Moment hierarchy for a compass-type model on the bilayer triangular lattice, K = (−1, −1)

Spins 1/2 with Pauli matrices σ = (X, Y, Z) sit on the infinite bilayer triangular lattice. Its 2D cell has two sites (A1, A2), and A1(1,0) is A1 shifted by (1,0) cells. Each cell's seven bonds form two symmetry classes:
class 1, K₁ = −1: x-bonds A1–A1(1,0), A1–A1(0,1), A1–A1(1,−1), A2–A2(1,0), A2–A2(0,1), A2–A2(1,−1) (in a layer, making separate nets)
class 2, K₂ = −1: y-bond A1–A2 (rungs, making dimers)
H = Σ K σᵞᵢσᵞⱼ counts each bond once. Here γ is the bond's own axis. Bound the ground-state energy per site, e.

Bounds and proved ranges are rounded outwards (lower ends down, upper ends up), and a tiny safety margin can shift even round values. Gaps and percentages come from the printed numbers.

Let k₁, k₂ be the means of ⟨σᵞσᵞ⟩ over each class. Then e = −3k₁ − 0.5 k₂. A site's half of its bonds splits by axis into anticommuting sums, with norms (3, 0.5) at A1. Their squares add, so e ≥ −√(3² + 0.5²) ≥ −3.0414.

Any state bounds e from above. These repeat a unit along the given cell vectors, perhaps with commuting or disjoint gates on top, so that interval arithmetic can evaluate them on the infinite lattice.
optimized unit | repeated by | e ≤
two unentangled spins | (1,0) (0,1) | −3 + 10⁻⁶
two spins with 7 commuting gates exp(−iθSᶻSᶻ), one a bond, in local axes | (1,0) (0,1) | −3.0208
one 16-site cluster | (3,−2) (1,2) | −3.0208
one 16-site cluster joined by four 4-site gates | (3,−2) (1,2) | −3.0208

The matrix ⟨P†Q⟩ over any list of operators is positive semidefinite in every state. A ground state averaged over symmetries keeps its energy, so entries can be equated under translations and 24 point operations, and many vanish or coincide by spin symmetries and time reversal. Optimizing over the remaining entries, or moments, is a semidefinite program, whose dual certificate is verified in interval arithmetic. The list is centred on A1, with 1 included, and reach is the sum of an operator's sites' distances from the centre, in bonds. For example, with A1, A1(1,0), A2, A1(−1,0) as sites 0 to 3, the matrix's real part includes
P \ Q | X₀ | X₁ | X₃ | iZ₀Y₂
X₀ | 1 | k₁ | k₁ | k₂
X₁ | k₁ | 1 | ⟨X₁X₃⟩ | 0
X₃ | k₁ | ⟨X₁X₃⟩ | 1 | 0
iZ₀Y₂ | k₂ | 0 | 0 | 1

rung | operators added (how many) | moments | e ≥ | relative gap to −3.0208 | uncertified k₁, k₂ | seconds
1 | X, Y, Z to reach 1 (24); H's own bond strings to reach 1 (7) | 4 | −3.0312 | 0.34% | 0.99, 0.12 | <0.1
2 | X, Y, Z to reach 6 (654); H's own bond strings to reach 6 (151) | 178 | −3.0312 | 0.34% | 0.99, 0.12 | 0.4
3 | other Pauli strings on bonds to reach 10 (3656) | 276 | −3.0223 | 0.050% | 0.99, 0.09 | 0.9
4 | products of spins two steps apart to reach 4 (1512) | 703 | −3.0213 | 0.017% | 0.99, 0.09 | 2
5 | three-spin products to reach 3 (1539) | 1032 | −3.0209 | 0.0033% | 0.99, 0.08 | 4
6 | products of spins two steps apart to reach 5 (2268) | 1159 | −3.0209 | 0.0033% | 0.99, 0.08 | 7
Three-spin products live on connected triples.

Starting from rung 5's −3.0209, each group of operators is either dropped or extended by one shell, and the extensions' gains were used to choose rung 6:
operators | e ≥ if dropped | next reach (how many) | moments | e ≥ if extended
X, Y, Z | −3.0209 | not run | – | –
H's own bond strings | −3.0209 | 7 (241) | 1183 | −3.0209
other Pauli strings on bonds | −3.0209 | 11 (4856) | 1096 | −3.0209
products of spins two steps apart | −3.0209 | 5 (2268) | 1159 | −3.0209
three-spin products | −3.0213 | 4 (2835) | 1388 | −3.0209

Rung 5 raises the −3.0414 found by hand to −3.0209, with a separate certificate that isn't printed. So −3.0209 ≤ e ≤ −3.0208. Diagonalizing 16 sites with periods (3,−2) (1,2) gives an uncertified −3.0208. Minimizing and maximizing a mean under rung 5 and e ≤ −3.0208 bounds it too.
symmetry-averaged mean | rung 6, uncertified | best trial state | proved range
k₁ | 0.993 | 0.993 | 0.992 to 0.994
k₂ | 0.084 | 0.083 | 0.079 to 0.088

At other values of K₂, rung 5 and a state with commuting gates, its repeating unit and angles chosen afresh for each row, give these bounds, beside the rung's uncertified means:
K₂ | e ≥ | e ≤ | relative gap | k₁ | k₂
−1.75 | −3.0640 | −3.0638 | 0.0065% | 0.98 | 0.15
−1.5 | −3.0470 | −3.0468 | 0.0066% | 0.98 | 0.13
−1.25 | −3.0327 | −3.0325 | 0.0066% | 0.99 | 0.10
−0.75 | −3.0118 | −3.0117 | 0.0033% | 1.00 | 0.06
−0.5 | −3.0053 | −3.0052 | 0.0033% | 1.00 | 0.04
0 | −3.0001 | −2.9999 | 0.0067% | 1.00 | 0.00